The spinless Salpeter equation for a particle of mass 1 in a Coulomb potential with a Gaussian well

In the continuum in three dimensions (ħ = c = 1), H = √(p² + 1) + V(r), with V = −0.35/r − 0.3e^(−0.05r²). Bound the lowest level E for ℓ = 0, 1 and 3. Gaps are relative to the binding energy below 1.

Bounds are rounded outwards (lower ones down, upper ones up). Gaps and other percentages come from the printed numbers.

Two local substitutes for the root give lower bounds. One is Herbst's inequality, which in the sector ℓ is |p| ≥ C/r with C = 2Γ(ℓ/2 + 1)²/Γ(ℓ/2 + ½)². It's applied after √(p² + 1) ≥ s|p| + √(1 − s²) for any s in [0, 1]. The other uses that the square root is operator monotone: for any φ(r), 1 + p² ≥ M = 1 + φ′ + (2ℓ + 2)φ/r − φ², so H ≥ V + √M if M ≥ 0. From above, the root lies below each tangent (1 + p² + μ²)/(2μ), which gives a Schrödinger operator, and Ritz's method can take it exactly in momentum space. All bounds are proved in interval arithmetic. Brackets show the gap to the best bound on the other side.

For ℓ = 0, where the binding energy is about 0.283 (uncertified):
- With C = 2/π and s = 0.59, V + 0.59C/r ≥ −0.2599, with its minimum at r ≈ 0.96, and the mass adds about 0.8074, so E ≥ 0.547 (60%).
- φ = 0.5/r gives M = 0.25/r² + 1 and E ≥ 0.417 (106%), tightest at r ≈ 0.50.
- φ = 0.23/r + 0.66r/(0.5 + r) gives M = 0.1771/r² + 1 + 1.6764/(0.5 + r) − 0.66r/(0.5 + r)² − 0.4356r²/(0.5 + r)² and E ≥ 0.686 (11%), tightest at r ≈ 2.0.
- φ = 0.17/r + 0.68r/(0.5 + r) + 2r e^(−5r) gives M = 0.1411/r² + 1 + 1.8088/(0.5 + r) − 0.68r/(0.5 + r)² − 0.4624r²/(0.5 + r)² + 5.32e^(−5r) − 10r e^(−5r) − 2.72r²e^(−5r)/(0.5 + r) − 4r²e^(−10r) and E ≥ 0.694 (8.3%), tightest at r ≈ 2.1.
- The best φ solves a Klein–Gordon problem: a validated node count shows 1 + p² ≥ max(0.7077 − V, 0)², so E ≥ 0.7077 (3.5%).
- The nonrelativistic tangent μ = 1 adds 1 to the level of p²/2 + V, at most −0.25169, so E ≤ 0.7484 (14%).
- The tangent μ = 1.18 adds about 1.01373 to the level of p²/2.36 + V, at most −0.27823, so E ≤ 0.7355 (9.8%).
- The radial function e^(−0.71r) has ⟨V⟩ ≈ −0.48236 and ⟨p²⟩ = 0.5041, so Jensen's inequality would put its kinetic term below 1.22642. Its momentum density, ∝ p²/(p² + 0.5041)⁴, gives about 1.20184, so E ≤ 0.7195 (4.2%).
- Polynomials of 4, 6 and 8 terms times e^(−2r) give E ≤ 0.72871, 0.71849 and 0.71757 (1.7 s).
So 0.7077 ≤ E ≤ 0.71757, a gap of 3.5%. The last Ritz step gained 9.3% of that.

For ℓ = 1, where the binding energy is about 0.0887 (uncertified):
- With C = π/2 and s = 0.5, V + 0.5C/r ≥ −0.04723, with its minimum at r ≈ 2.8, and the mass adds about 0.866025, so E ≥ 0.8187 (104%).
- φ = 1.5/r gives M = 2.25/r² + 1 and E ≥ 0.805 (120%), tightest at r ≈ 2.6.
- φ = 0.13/r + 0.29r e^(−0.2r) gives M = 0.3731/r² + 1 + 1.3746e^(−0.2r) − 0.058r e^(−0.2r) − 0.0841r²e^(−0.4r) and E ≥ 0.9023 (10%), tightest at r ≈ 3.8.
- φ = 0.173/r + 0.2r e^(−0.2r) + 4.82r/(100 + r²) gives M = 0.489071/r² + 1 + 0.9308e^(−0.2r) − 0.04r e^(−0.2r) − 0.04r²e^(−0.4r) + 22.43228/(100 + r²) − 1.928r²e^(−0.2r)/(100 + r²) − 32.8724r²/(100 + r²)² and E ≥ 0.9100 (1.5%), tightest at r ≈ 1.3, 3.6 and 8.0.
- The best φ gives E ≥ 0.91087 (0.54%).
- The nonrelativistic tangent μ = 1 adds 1 to the level of p²/2 + V, at most −0.074416, so E ≤ 0.92559 (17%).
- The tangent μ = 1.14 adds about 1.008596 to the level of p²/2.28 + V, at most −0.091591, so E ≤ 0.91701 (6.9%).
- The radial function r e^(−0.58r) has ⟨V⟩ ≈ −0.235673 and ⟨p²⟩ = 0.3364, so Jensen's inequality would put its kinetic term below 1.156028. Its momentum density, ∝ p⁴/(p² + 0.3364)⁶, gives about 1.147814, so E ≤ 0.91215 (1.4%).
- Polynomials of 4, 6 and 8 terms times r e^(−0.8r) give E ≤ 0.9114600, 0.9113512 and 0.9113484 (1.6 s).
So 0.91087 ≤ E ≤ 0.9113484, a gap of 0.54%. The last Ritz step gained 0.59% of that.

For ℓ = 3, where the binding energy is about 0.00384 (uncertified):
- With C = 9π/8 and s = 0.27, V + 0.27C/r ≥ 0, with its minimum at r → ∞, and the mass adds about 0.962860, so E ≥ 0.9628 (869%).
- φ = 3.5/r gives M = 12.25/r² + 1 and E ≥ 0.99498 (31%), tightest at r ≈ 35.
- φ = 1.6/r + 0.082r/√(2500 + r²) gives M = 8.64/r² + 1 + 0.4756/√(2500 + r²) − 0.006724r²/(2500 + r²) − 0.082r²/(2500 + r²)^(3/2) and E ≥ 0.996075 (2.2%), tightest at r ≈ 35 and 110.
- φ = 1.42/r + 0.072r/√(2500 + r²) + 1.02r/(2500 + r²) gives M = 7.9236/r² + 1 + 0.44352/√(2500 + r²) + 6.2832/(2500 + r²) − 0.005184r²/(2500 + r²) − 0.21888r²/(2500 + r²)^(3/2) − 3.0804r²/(2500 + r²)² and E ≥ 0.996112 (1.2%), tightest at r ≈ 35 and 65.
- The best φ gives E ≥ 0.99615887 (0.0040%).
- The nonrelativistic tangent μ = 1 adds 1 to the level of p²/2 + V, at most −0.003829357, so E ≤ 0.99617065 (0.31%).
- The tangent μ = 1.0039 adds about 1.0000075755 to the level of p²/2.0078 + V, at most −0.0038443250, so E ≤ 0.99616326 (0.11%).
- The radial function r³ e^(−0.088r) has ⟨V⟩ ≈ −0.007701064 and ⟨p²⟩ = 0.007744, so Jensen's inequality would put its kinetic term below 1.003864533. Its momentum density, ∝ p⁸/(p² + 0.007744)¹⁰, gives about 1.003860336, so E ≤ 0.99615928 (0.011%).
- Polynomials of 4, 6 and 8 terms times r³ e^(−0.12r) give E ≤ 0.996159987, 0.996159102 and 0.996159022 (1.4 s).
So 0.99615887 ≤ E ≤ 0.996159022, a gap of 0.0040%.

The step from ℓ = 0 to ℓ = 1 is therefore between 0.193 and 0.204.